Stark shift of difluoroacetyl fluoride at 80 kV/cm

Treat difluoroacetyl fluoride (SMILES O=C(F)C(F)F), with the dihedral H–C–C–O near 115°, as a rigid rotor with principal axes a, b and c, ignoring nuclear spin and any torsion or inversion (whose tunnelling can average away a component of a real dipole). Its calculated dipole (B3LYP/def2-SVPD) is 0.56 D along the a axis, 0.95 D along the b axis and 1.75 D along the c axis. With no angular momentum about the field, a state is a function of the field's direction n = (x, y, z) in the frame (a, b, c). In GHz, with its rounded rotational constants, a coupling of 0.5034 per D·kV/cm and L = −i n×∇ on the unit sphere,

H = 5.45 L_x² + 3.32 L_y² + 2.22 L_z² − 22.6x − 38.3y − 70.5z.

Bound its lowest eigenvalue E, and how well 80 kV/cm orients the dipole. All claims are about this model, not about experiment.

Bounds, including derived ones and any figure marked "at least", are rounded outwards (lower ones down, upper ones up), and the field term's minimum is rounded down. Gaps and percentages come from the printed bounds.

The field term alone gives E ≥ −83.3541. To use the kinetic energy, take Barta's bound E ≥ min Hψ/ψ with ψ = exp(k·n). The linear part of this local energy is (5.54k_x − 22.6)x + (7.67k_y − 38.3)y + (8.77k_z − 70.5)z, and the rest is −5.45(n×k)_x² − 3.32(n×k)_y² − 2.22(n×k)_z². Cancelling the linear part, with k ≈ (4.08, 4.99, 8.04), proves E ≥ −533, worse than before. The better choice k = (0.8, 1.227, 2.184) has

Hψ/ψ ≈ −18.168x − 28.889y − 51.346z − 19.178x² + 4.358xy + 11.601xz − 27.417y² + 29.209yz − 10.33z².

Add 35.87(x² + y² + z² − 1), which is zero, and complete the squares:

16.69(x + 0.1306y + 0.3475z − 0.5442)² + 8.169(y + 1.695z − 1.623)² + 0.05111(z − 0.8118)² − 62.366.

Done in exact fractions, this gives E ≥ −62.37.

From above, k = (0.96, 1.5, 2.64) has |⟨n⟩| = coth 2|k| − 1/(2|k|) = 0.842997, with |k| = 3.18453, and energy (0.842997/3.18453)(2.77·0.96² + 3.835·1.5² + 4.385·2.64² − 22.6·0.96 − 38.3·1.5 − 70.5·2.64). Hence E ≤ −59.17.

For a convergent ladder, keep the spherical harmonics up to J, and within the rest replace the field term by its minimum, about −83.3541. That lowers H and leaves only shell J + 1 coupled; higher shells lie above 2.22(J + 2)(J + 3) − 83.3541. At J = 0 the coupled levels solve E = −22.6²/[3(−77.81 − E)] − 38.3²/[3(−75.68 − E)] − 70.5²/[3(−74.58 − E)], and the bound is the least of all these.

J | lower | Ritz (upper) | gap/|E| | time
0 | −99 | 0 | 167% | 6 ms
1 | −87 | −44 | 72% | 7 ms
2 | −71 | −56 | 25% | 6 ms
3 | −60.6 | −58.8 | 3.0% | 6 ms
4 | −59.401 | −59.300 | 0.17% | 8 ms
5 | −59.3492 | −59.3446 | 0.0078% | 9 ms
6 | −59.34732 | −59.34717 | 0.00025% | 10 ms
7 | −59.347267 | −59.347263 | 6.7×10⁻⁶% | 10 ms

So the exponentials miss E by 5.1% from below and 0.30% from above, and the ladder passes them at J = 3 and J = 4. Second-order perturbation theory, −(22.6²/5.54 + 38.3²/7.67 + 70.5²/8.77)/3 = −283, is too low by at least 220. Harmonic libration about the field, with quanta 22.59 and 29.55, gives half their sum less 83.3541, or −57.28, too high by at least 2.0. Taken alone, the dipole along a gives [−12.862, −12.861], the dipole along b gives [−23.295, −23.294] and the dipole along c gives [−47.988, −47.987]; their sum is too low by at least 24.

E is concave in the field, and its slope against the relative field is −√(22.6² + 38.3² + 70.5²)⟨cos⟩, for the angle between dipole and field. At 79.2 and 80.8 kV/cm it is at least −58.64469 and −60.05051, against at most −59.34726 midway. So (−58.64469 + 59.34726)/0.01 ≤ √(22.6² + 38.3² + 70.5²)⟨cos⟩ ≤ (−59.34726 + 60.05051)/0.01, and for difluoroacetyl fluoride ⟨cos⟩ lies in [0.84287, 0.84370]. The last Ritz state has ⟨n⟩ = (0.253, 0.398, 0.7), uncertified, for a dipole along (0.271, 0.459, 0.846). The next eigenvalue of this H, 5.54 above E without a field, lies in [−37.90094, −37.90086] by the last row's matrices, which is 21.4463 to 21.4465 above it.

Gaps and ratios use the printed bounds unless stated. Intermediate decimals and uncertified values are each rounded from full precision. The comparisons with E use the table's best bounds, which are tighter than the worked exponentials'.